Two-electron density-matrix bounds for chlorine azide (ClNNN), (6e, 6o)

The model geometry is planar Cs, with these bond lengths in Å: N1–Cl 1.71; N1–N2 1.23; N2–N3 1.13. Angles: N1–N2–N3 180°, Cl–N1–N2 116°. H is the Coulomb Hamiltonian of 6 electrons in the 6 natural orbitals of a ¹A′ CASSCF/def2-SVP solution, with 16 inner orbitals (13 a′, 3 a″) kept full. This finite model is defined by its integrals in double precision, and its lower bounds say nothing about the continuum.

Orbitals (Cs labels; main atomic weights):
1 (a′): σ(N1–Cl); Cl 3p 40%, N1 2p 38%
2 (a″): mixed π; N3 2p 61%, N1 2p 20%
3 (a′): in-plane π(N2–N3); N3 2p 45%, N2 2p 37%
4 (a′): in-plane π*(N2–N3); N3 2p 51%, N2 2p 36%
5 (a″): π*(N–N); N2 2p 41%, N3 2p 37%
6 (a′): σ*(N1–Cl); Cl 3p 40%, N1 2p 38%

The determinant Φ with occupations |222000⟩ lies at −622.4182 hartree. E is H's lowest singlet eigenvalue, in millihartree (mEh) from there, and −E will be called the correlation energy. How closely does each positivity condition bound E, and what does it forbid?

Energy bounds are rounded outwards (lower ones down, upper ones up). The gaps and percentages that follow come from the printed numbers, and are rounded down where marked ≥.

⟨H⟩ is linear in the one- and two-electron density matrices (the moments), so its minimum under conditions that every state obeys is a lower bound, here certified in interval arithmetic. The minimizing moments are called the optimum. With annihilators a, occupations n = a†a and their total N, ⟨B†B⟩ ≥ 0 for any linear combination B of monomials aa (D), a†a† (Q) or a†a (G). For aaa (T1) or a†aa (T2), the three-electron terms cancel in ⟨B†B + BB†⟩ ≥ 0. The moments are spin-invariant, and obey the sum rules ⟨X(N − 6)⟩ = ⟨XS_z⟩ = 0 for X = 1 or a†a. So the 6 electrons form 6 singlet and 9 triplet pairs, as do the 6 holes. The 204 distinct moments fill blocks of these sizes.
operators | A′ | A″
D, Q, spin 0 | 13 | 8
D, Q, spin 1 | 7 | 8
G, spin 0 | 20 | 16
G, spin 1 | 20 | 16
T1, spin 1/2 | 36 | 34
T1, spin 3/2 | 8 | 12
T2, spin 1/2 | 112 | 104
T2, spin 3/2 | 44 | 46

H couples Φ by V = 238 mEh to a function with occupations |211110⟩ that lies Δ = 1118 above it, so those two alone reach about Δ/2 − √(V² + Δ²/4) = −49. Full CI (95 ¹A′ functions) gives a state Ψ with the leading weights |222000⟩ 0.915, |211110⟩ 0.022, |202020⟩ 0.019, |220200⟩ 0.018, |022002⟩ 0.010, |121002⟩ 0.0034 and occupations 1.965, 1.931, 1.926, 0.073, 0.068, 0.037. Ψ proves E ≤ −114.855 and is numerically exact, so a lower bound's gap to that is its own slack. Among cheaper upper bounds, CISD (31 functions) gives −107.5, CISDT (64 functions) gives −108.0 and CISDTQ (89 functions) gives −114.705.

In the ladder, Pauli caps each spin orbital at one electron. An eigenvalue is the least value of a condition's mean square over B with coefficients of norm 1, and the last column has those below −10⁻⁵ of the next two conditions, at each optimum.
conditions | E ≥ | gap | gap over −E | seconds | eigenvalues
D | −2225 | 2110.145 | 1837% | 0.03 | Q −2.0, G −6.0
D+Pauli | −1561 | 1446.145 | 1259% | 0.03 | Q −1.0, G −3.4
DQ | −487 | 372.145 | 324% | 0.04 | G −1.3, T1 −0.31
DG | −124.53 | 9.675 | 8.4% | 0.06 | Q −0.034, T1 −0.029
DQG | −122.18 | 7.325 | 6.4% | 0.07 | T1 −0.0081, T2 −0.013
DQG+T1 | −117.77 | 2.915 | 2.5% | 0.1 | T2 −0.0030
DQG+T2 | −115.829 | 0.974 | 0.85% | 0.5 | T1 −0.00001
DQG+T1+T2 | −115.827 | 0.972 | 0.85% | 0.6 | –

D alone lets orbital 1 [σ(N1–Cl)] hold 2.80 electrons, and Pauli closes 31% of the D gap.

The D+Pauli optimum violates Q, for example on orbital 1 [σ(N1–Cl)]. For B = a†₁↑a†₁↓, B†B = (1−n₁↑)(1−n₁↓) = 1 − n₁↑ − n₁↓ + n₁↑n₁↓ has the mean 0.013 in Ψ, but −0.614 in that optimum. In all, Q closes 74% of the D+Pauli gap. Imposing this inequality alone gives E ≥ −1472, or 8.3% of the gain from Q.

The DQ optimum violates G, for example on orbitals 1 [σ(N1–Cl)], 2 [mixed π], 3 [in-plane π(N2–N3)], 4 [in-plane π*(N2–N3)], 5 [π*(N–N)] and 6 [σ*(N1–Cl)]. Take B₁ = a†₅↓a₂↓, B₂ = a†₃↓a₄↓ and B₃ = a†₁↑a₆↑.
rounded mean of | Ψ | DQ
B₁†B₁ = n₂↓(1−n₅↓) = n₂↓ − n₂↓n₅↓ | 0.965 | 0.834
B₂†B₂ = (1−n₃↓)n₄↓ = n₄↓ − n₃↓n₄↓ | 0.032 | 0.166
B₃†B₃ = (1−n₁↑)n₆↑ = n₆↑ − n₁↑n₆↑ | 0.014 | 0.154
B₁†B₂ = a†₂↓a₅↓a†₃↓a₄↓ = −a†₂↓a†₃↓a₅↓a₄↓ | 0.058 | 0.342
B₁†B₃ = a†₂↓a₅↓a†₁↑a₆↑ = −a†₁↑a†₂↓a₆↑a₅↓ | 0.018 | 0.340
B₂†B₃ = a†₄↓a₃↓a†₁↑a₆↑ = −a†₁↑a†₄↓a₆↑a₃↓ | 0.006 | −0.113
For B = B₁ − B₂ − B₃, the last column gives ⟨B†B⟩ = 0.834 + 0.166 + 0.154 − 2×0.342 − 2×0.340 − 2×0.113 = −0.436, against 0.871 in Ψ. In all, G closes 98% of the DQ gap. Imposing this 3×3 block alone gives E ≥ −480, or 1.9% of the gain from G.

The DG optimum violates Q, for example on orbitals 2 [mixed π], 3 [in-plane π(N2–N3)] and 5 [π*(N–N)]. Take B₁ = a†₅↑a†₅↓, B₂ = a†₂↑a†₂↓ and B₃ = a†₃↑a†₃↓.
rounded mean of | Ψ | DG
B₁†B₁ = (1−n₅↑)(1−n₅↓) = 1 − n₅↑ − n₅↓ + n₅↑n₅↓ | 0.954 | 0.950
B₂†B₂ = (1−n₂↑)(1−n₂↓) = 1 − n₂↑ − n₂↓ + n₂↑n₂↓ | 0.022 | 0.024
B₃†B₃ = (1−n₃↑)(1−n₃↓) = 1 − n₃↑ − n₃↓ + n₃↑n₃↓ | 0.022 | 0.020
B₁†B₂ = a₅↓a₅↑a†₂↑a†₂↓ = a†₂↑a†₂↓a₅↓a₅↑ | −0.140 | −0.153
B₁†B₃ = a₅↓a₅↑a†₃↑a†₃↓ = a†₃↑a†₃↓a₅↓a₅↑ | −0.014 | −0.038
B₂†B₃ = a₂↓a₂↑a†₃↑a†₃↓ = a†₃↑a†₃↓a₂↓a₂↑ | 0.005 | −0.007
For B = B₁ + 5B₂ + 3B₃, the last column gives ⟨B†B⟩ = 0.950 + 25×0.024 + 9×0.020 − 10×0.153 − 6×0.038 − 30×0.007 = −0.238, against 0.368 in Ψ. In all, Q closes 24% of the DG gap. Imposing this 3×3 block alone gives E ≥ −124.25, or 12% of the gain from Q. All of Q on these 3 orbitals gives E ≥ −124.25, or 12% of that gain.

The DQG optimum violates T1, for example on orbitals 1 [σ(N1–Cl)], 3 [in-plane π(N2–N3)], 4 [in-plane π*(N2–N3)] and 6 [σ*(N1–Cl)]. Take B₁ = a₄↑a₃↑a₁↓ and B₂ = a₆↑a₃↑a₁↓ (braces are anticommutators).
rounded mean of | Ψ | DQG
{B₁†, B₁} = n₁↓n₃↑n₄↑ + (1−n₁↓)(1−n₃↑)(1−n₄↑) = 1 − n₁↓ − n₃↑ − n₄↑ + n₁↓n₃↑ + n₁↓n₄↑ + n₃↑n₄↑ | 0.0058 | 0.0029
{B₂†, B₂} = n₁↓n₃↑n₆↑ + (1−n₁↓)(1−n₃↑)(1−n₆↑) | 0.0034 | 0.0003
{B₁†, B₂} = [n₁↓n₃↑ − (1−n₁↓)(1−n₃↑)]a†₄↑a₆↑ = −(1 − n₁↓ − n₃↑)a†₄↑a₆↑ | 0.0012 | 0.0037
In the last column the cross term's size exceeds the Cauchy–Schwarz limit √(0.0029×0.0003) = 0.0009. For B = B₁ − B₂, ⟨B†B + BB†⟩ = 0.0029 + 0.0003 − 2×0.0037 = −0.0042, against 0.0068 in Ψ. In all, T1 closes 60% of the DQG gap. Imposing this 2×2 block alone gives E ≥ −122.07, or 2.5% of the gain from T1. All of T1 on these 4 orbitals gives E ≥ −120.33, or 42% of that gain.

The DQG optimum violates T2, for example on orbitals 2 [mixed π], 4 [in-plane π*(N2–N3)] and 5 [π*(N–N)]. Take B₁ = a†₄↓a₅↑a₄↑ and B₂ = a†₂↓a₅↑a₂↑.
rounded mean of | Ψ | DQG
{B₁†, B₁} = n₄↑(1−n₄↓)n₅↑ + (1−n₄↑)n₄↓(1−n₅↑) = n₄↓ − n₄↑n₄↓ + n₄↑n₅↑ − n₄↓n₅↑ | 0.0089 | 0.0066
{B₂†, B₂} = n₂↑(1−n₂↓)n₅↑ + (1−n₂↑)n₂↓(1−n₅↑) | 0.0016 | 0.0004
{B₁†, B₂} = [n₅↑ + (1−n₅↑)]a†₂↓a†₄↑a₄↓a₂↑ = a†₂↓a†₄↑a₄↓a₂↑ | 0.0032 | 0.0052
In the last column the cross term's size exceeds the Cauchy–Schwarz limit √(0.0066×0.0004) = 0.0016. For B = B₁ − B₂, ⟨B†B + BB†⟩ = 0.0066 + 0.0004 − 2×0.0052 = −0.0034, against 0.0041 in Ψ. In all, T2 closes 87% of the DQG gap. Imposing this 2×2 block alone gives E ≥ −122.12, or 0.9% of the gain from T2. All of T2 on these 3 orbitals gives E ≥ −122.06, or 1.9% of that gain.

The DQG+T1 optimum violates T2, for example on orbitals 1 [σ(N1–Cl)], 2 [mixed π], 3 [in-plane π(N2–N3)], 4 [in-plane π*(N2–N3)], 5 [π*(N–N)] and 6 [σ*(N1–Cl)]. Take B₁ = a†₁↓a₆↑a₅↑, B₂ = a†₄↓a₅↑a₃↑, B₃ = a†₄↓a₅↑a₁↑ and B₄ = a†₅↓a₅↑a₂↑.
rounded mean of | Ψ | DQG+T1
{B₁†, B₁} = (1−n₁↓)n₅↑n₆↑ + n₁↓(1−n₅↑)(1−n₆↑) = n₁↓ − n₁↓n₅↑ − n₁↓n₆↑ + n₅↑n₆↑ | 0.946669 | 0.943610
{B₂†, B₂} = n₃↑(1−n₄↓)n₅↑ + (1−n₃↑)n₄↓(1−n₅↑) | 0.040259 | 0.042947
{B₃†, B₃} = n₁↑(1−n₄↓)n₅↑ + (1−n₁↑)n₄↓(1−n₅↑) | 0.025539 | 0.028770
{B₄†, B₄} = n₂↑n₅↑(1−n₅↓) + (1−n₂↑)(1−n₅↑)n₅↓ | 0.001647 | 0.001681
{B₁†, B₂} = [n₅↑ + (1−n₅↑)]a†₄↓a†₆↑a₃↑a₁↓ = a†₄↓a†₆↑a₃↑a₁↓ | 0.029486 | 0.032452
{B₁†, B₃} = −[n₅↑ + (1−n₅↑)]a†₄↓a†₆↑a₁↓a₁↑ = −a†₄↓a†₆↑a₁↓a₁↑ | −0.025156 | −0.023544
{B₁†, B₄} = [n₅↑ + (1−n₅↑)]a†₅↓a†₆↑a₂↑a₁↓ = a†₅↓a†₆↑a₂↑a₁↓ | 0.005249 | 0.008743
{B₂†, B₃} = [(1−n₄↓)n₅↑ − n₄↓(1−n₅↑)]a†₃↑a₁↑ = −(n₄↓ − n₅↑)a†₃↑a₁↑ | 0.002987 | 0.003349
{B₂†, B₄} = −[n₅↑ + (1−n₅↑)]a†₃↑a†₅↓a₄↓a₂↑ = −a†₃↑a†₅↓a₄↓a₂↑ | −0.007349 | −0.007710
{B₃†, B₄} = −[n₅↑ + (1−n₅↑)]a†₁↑a†₅↓a₄↓a₂↑ = −a†₁↑a†₅↓a₄↓a₂↑ | −0.002135 | −0.002426
For B = B₁ − 12B₂ − 3B₃ − 63B₄, the last column gives ⟨B†B + BB†⟩ = 0.943610 + 144×0.042947 + 9×0.028770 + 3969×0.001681 − 24×0.032452 + 6×0.023544 − 126×0.008743 + 72×0.003349 − 1512×0.007710 − 378×0.002426 = −0.013825, against 0.589003 in Ψ. In all, T2 closes 67% of the DQG+T1 gap. Imposing this 4×4 block alone gains next to nothing.

The optima's moments, here and above, are uncertified. In this selection, n with no arrow counts both spins, and S is an orbital's spin.
rounded mean of | Ψ | DQG+T1+T2 | DQG+T1 | DQG | DQ
n₁ | 1.965 | 1.965 | 1.964 | 1.960 | 1.690
n₂ | 1.931 | 1.929 | 1.926 | 1.923 | 1.668
n₃ | 1.926 | 1.924 | 1.922 | 1.919 | 1.668
n₄ | 0.073 | 0.075 | 0.077 | 0.082 | 0.333
n₅ | 0.068 | 0.071 | 0.073 | 0.076 | 0.332
n₆ | 0.037 | 0.037 | 0.037 | 0.040 | 0.309
a†₅↑a†₅↓a₂↓a₂↑ | −0.140 | −0.142 | −0.144 | −0.149 | −0.386
a†₄↑a†₄↓a₃↓a₃↑ | −0.137 | −0.138 | −0.139 | −0.143 | −0.201
a†₆↑a†₆↓a₁↓a₁↑ | −0.103 | −0.103 | −0.104 | −0.114 | −0.105
S₂·S₅ | −0.016 | −0.016 | −0.019 | −0.019 | −0.005
S₃·S₄ | −0.014 | −0.014 | −0.016 | −0.014 | −0.081

So −115.827 ≤ E ≤ −114.855. CISD provably holds at least 107.5/122.18 ≥ 87.9% of the correlation energy by DQG, and 107.5/115.827 ≥ 92.8% by DQG+T1+T2.